Anticommutation bounds for the Kitaev–Heisenberg model on an 11-site fragment of the honeycomb lattice

With Pauli matrices X, Y, Z on 11 sites, H is the sum of
−XᵢXⱼ + YᵢYⱼ + ZᵢZⱼ on i–j = 1–3, 2–5, 6–9
XᵢXⱼ − YᵢYⱼ + ZᵢZⱼ on i–j = 3–4, 5–6, 7–10, 9–11
XᵢXⱼ + YᵢYⱼ − ZᵢZⱼ on i–j = 3–6, 4–7, 5–8, 9–10
Bound its lowest eigenvalue E₀.

Bounds, including those on the stars' eigenvalues, are rounded outwards (lower ones down, upper ones up). Percentages come from the printed bounds.

The 33 terms alone give E₀ ≥ −33×1 = −33. If strings P anticommute in pairs, (Σ cP)² = Σ c². Split H into such groups, and add up their minima:
  −X₁X₃ − Y₃Y₄ − Z₃Z₆ ≥ −√3
  Y₁Y₃ + Z₃Z₄ + X₃X₆ ≥ −√3
  Z₁Z₃ + X₃X₄ + Y₃Y₆ ≥ −√3
  −X₂X₅ + Z₅Z₆ + Y₅Y₈ ≥ −√3
  Y₂Y₅ + X₅X₆ − Z₅Z₈ ≥ −√3
  Z₂Z₅ − Y₅Y₆ + X₅X₈ ≥ −√3
  −X₆X₉ + Z₉Z₁₁ + Y₉Y₁₀ ≥ −√3
  Y₆Y₉ + X₉X₁₁ − Z₉Z₁₀ ≥ −√3
  Z₆Z₉ − Y₉Y₁₁ + X₉X₁₀ ≥ −√3
  X₇X₁₀ + Y₄Y₇ ≥ −√2
  −Y₇Y₁₀ − Z₄Z₇ ≥ −√2
  Z₇Z₁₀ + X₄X₇ ≥ −√2
So E₀ ≥ −9×√3 − 3×√2 ≥ −19.832.

Or split H into stars, each with half of each of one site's bonds. Their lowest eigenvalues are at least −0.501 for {1,2,8,11}, −1.501 for {3,5,6,9} and −1.001 for {4,7,10}, so E₀ ≥ −11.011.

From above, take a stabilizer state with Y₃Y₄ = Y₅Y₆ = Y₇Y₁₀ = Y₉Y₁₁ = +1 and Y₁Y₃ = Y₂Y₅ = Y₆Y₉ = Y₃Y₆ = Y₄Y₇ = Y₅Y₈ = −1. Then Y₉Y₁₀ = Y₆Y₉·Y₃Y₄·Y₇Y₁₀·Y₃Y₆·Y₄Y₇ = −1. The other 22 terms average 0, as each anticommutes with one of these (X₁X₃ with Y₃Y₄, Z₁Z₃ with Y₃Y₄, X₂X₅ with Y₅Y₆, Z₂Z₅ with Y₅Y₆, X₆X₉ with Y₅Y₆, Z₆Z₉ with Y₅Y₆, X₃X₄ with Y₁Y₃, Z₃Z₄ with Y₁Y₃, …). So E₀ ≤ −11×1 = −11.

A Lanczos vector on 2048 states certifies E₀ ≤ −10.99999. Relative to that upper bound, the groups are 80% off, the stars 0.10% and the stabilizer state <0.001%. A moment bound minimizes ⟨H⟩ requiring only ⟨O†O⟩ ≥ 0, for O in the span of 1 and:
  the 33 single Paulis (165 moments after symmetry): E₀ ≥ −31.393, 185% off
  the 33 terms, knowing only which anticommute (Lovász): E₀ ≥ −19.832, 80% off
  the terms, with their true products (438 moments): E₀ ≥ −11.00001, <0.001% off
  + all strings on a site or bond (1005 moments, 0.5 s): E₀ ≥ −11.00001, <0.001% off
  + products of touching terms (4446 moments, 16 s): E₀ ≥ −11.00001, <0.001% off

Uncertified means of each type of term:
term | Lovász | last relaxation | a ground state
XX on 1–3, 2–5, 6–9 | 0.577 | 0.000 | 0.000
YY on 1–3, 2–5, 6–9 | −0.577 | −1.000 | −1.000
ZZ on 1–3, 2–5, 6–9 | −0.577 | 0.000 | 0.000
XX on 3–4, 5–6, 7–10, … | −0.609 | 0.000 | 0.000
YY on 3–4, 5–6, 7–10, … | 0.609 | 1.000 | 1.000
ZZ on 3–4, 5–6, 7–10, … | −0.609 | 0.000 | 0.000
XX on 3–6, 4–7, 5–8, … | −0.609 | 0.000 | 0.000
YY on 3–6, 4–7, 5–8, … | −0.609 | −1.000 | −1.000
ZZ on 3–6, 4–7, 5–8, … | 0.609 | 0.000 | 0.000